Moment bounds for a ligand-bridged pair of spin-3/2 ions, with a hole

The cluster has seven orbitals and seven electrons, with model parameters in eV:
- ions A and B: orbitals d₁, d₂ and d₃ at ε = −16; U = 8, J = 1
- ligand L: orbital p at ε = −4; U = 4
Each atom has Σ εᵢnᵢ + U Σ nᵢ↑nᵢ↓, plus Kanamori's (U − 5J/2)nᵢnⱼ − 2J Sᵢ·Sⱼ + J(c†ᵢ↑c†ᵢ↓cⱼ↓cⱼ↑ + h.c.) for each pair of its orbitals. The hopping −t Σσ (c†ᵢσ cⱼσ + h.c.) has t = 1.5 for A(d₁)–L(p) and B(d₁)–L(p).

E(S) is this finite model's lowest energy with total spin S, measured from −70 eV, the rounded minimum without hopping. Do high-degree operators on single atoms or bilinears between atoms give the better lower bound?

Bounds are rounded outwards (lower ones down, upper ones up, after a tiny safety margin that can shift even round values). Gaps and percentages come from the printed numbers, and those marked ≤ are rounded up.

Writing n(s) for n electrons with spin s, the interacting atoms have these lowest energies at and near their fillings:
- A and B: 2(0) at −25; 2(1) at −27; 3(1/2) at −30; 3(3/2) at −33; 4(0) at −27; 4(1) at −29
- L: 0(0) at 0; 1(1/2) at −4; 2(0) at −4

Without hopping, a lowest state has 3(3/2) on A, 1(1/2) on L and 3(3/2) on B, at −33 − 4 − 33. With it, numerical eigenvectors give E(1/2) ≤ −1.10114, E(3/2) ≤ −1.27933, E(5/2) ≤ −1.44627 and E(7/2) ≤ 0.0001. For certified lower bounds we minimize ⟨H⟩ over symmetric moments that make ⟨X†Y⟩ positive semidefinite for X and Y in one list for the whole cluster, in a state annihilated by Σnᵢ − 7, by the total Sᶻ − S and S⁺, and by operators that lead to an impossible sector. The list always has 1, c, c† and the bilinears within each atom.

One route adds the bilinears between atoms, which gives the D, Q and G conditions. The other makes each interacting atom's density matrix positive, and adds the spin-½ parts of its cubic operators c†cc and quintic ones c†c†ccc, with adjoints, in which just one orbital, a hopping one, appears an odd number of times. For example, with A's orbitals numbered in order, the commutator of c₁↑ with that atom's energy is −16c₁↑ + 8n₁↓c₁↑ + 5n₂↑c₁↑ + 6n₂↓c₁↑ − S⁻₂c₁↓ + c†₁↓c₂↓c₂↑ + 5n₃↑c₁↑ + 6n₃↓c₁↑ − S⁻₃c₁↓ + c†₁↓c₃↓c₃↑. Spin dressing adds Sᶻc↑ + S⁻c↓, with an ion's spin and another atom's hopping electron.

constraints | moments for each S | seconds | E(1/2) ≥ | E(3/2) ≥ | E(5/2) ≥ | gap/|E(5/2)|
atomic density matrices | 90, 90, 90 | 0.5 | −4.243 | −4.243 | −3.535 | 144%
those + cubic | 136, 136, 136 | 0.9 | −1.706 | −1.693 | −1.4845 | 2.6%
those + cubic + quintic | 386, 386, 386 | 3.8 | −1.680 | −1.666 | −1.4806 | 2.4%
DQG | 96, 96, 96 | 0.7 | −1.343 | −1.439 | −1.44628 | ≤0.01%
DQG + atomic density matrices | 134, 134, 134 | 1.2 | −1.342 | −1.436 | −1.44628 | ≤0.01%
both routes | 412, 412, 412 | 4.7 | −1.318 | −1.413 | −1.44628 | ≤0.01%
both + spin dressing | 529, 529, 529 | 6.4 | −1.205 | −1.3395 | −1.44628 | ≤0.01%

For the sextet, which hopping takes down to −1.45 eV, DQG ends within 0.01 meV, while the atomic route leaves 34.33 meV. The trial states put the quartet 166.94 meV above the sextet, and the table proves at least 106.77 meV. These are some uncertified optimal moments for S = 5/2, each rounded on its own, where a hop is Σσ (c†c + h.c.).

mean of | first row | with cubic | DQG | last row | trial state, symmetrized
electrons in A(d₁) | 1.000 | 0.983 | 0.981 | 0.981 | 0.981
electrons in A(d₂) | 1.000 | 1.000 | 1.000 | 1.000 | 1.000
electrons in L(p) | 1.000 | 1.033 | 1.038 | 1.038 | 1.038
spin squared on A | 3.511 | 3.555 | 3.561 | 3.561 | 3.561
hop A(d₁)–L(p) | 1.338 | 0.915 | 0.893 | 0.893 | 0.893
spin product of A and B | 1.476 | 1.803 | 2.084 | 2.084 | 2.084

Scaling every hopping changes the comparison as follows.

S | factor | E(S) ≤ | with cubic | gap | DQG | gap
1/2 | 0.25 | −0.0684 | −0.1230 | 80% | −0.0956 | 40%
1/2 | 0.5 | −0.2749 | −0.477 | 74% | −0.3688 | 34%
1/2 | 2 | −4.0373 | −5.184 | 28% | −4.345 | 7.6%
1/2 | 4 | −11.7360 | −13.195 | 12% | −11.926 | 1.6%
3/2 | 0.25 | −0.0820 | −0.1207 | 47% | −0.1029 | 25%
3/2 | 0.5 | −0.3277 | −0.470 | 43% | −0.3975 | 21%
3/2 | 2 | −4.4032 | −5.168 | 17% | −4.574 | 3.9%
3/2 | 4 | −12.1940 | −13.182 | 8.1% | −12.2916 | 0.80%
5/2 | 0.25 | −0.095576 | −0.0975 | 2.0% | −0.095577 | ≤0.01%
5/2 | 0.5 | −0.37967 | −0.3882 | 2.2% | −0.37968 | ≤0.01%
5/2 | 2 | −4.73288 | −4.7966 | 1.3% | −4.73289 | ≤0.01%
5/2 | 4 | −12.61965 | −12.6659 | 0.37% | −12.61966 | ≤0.01%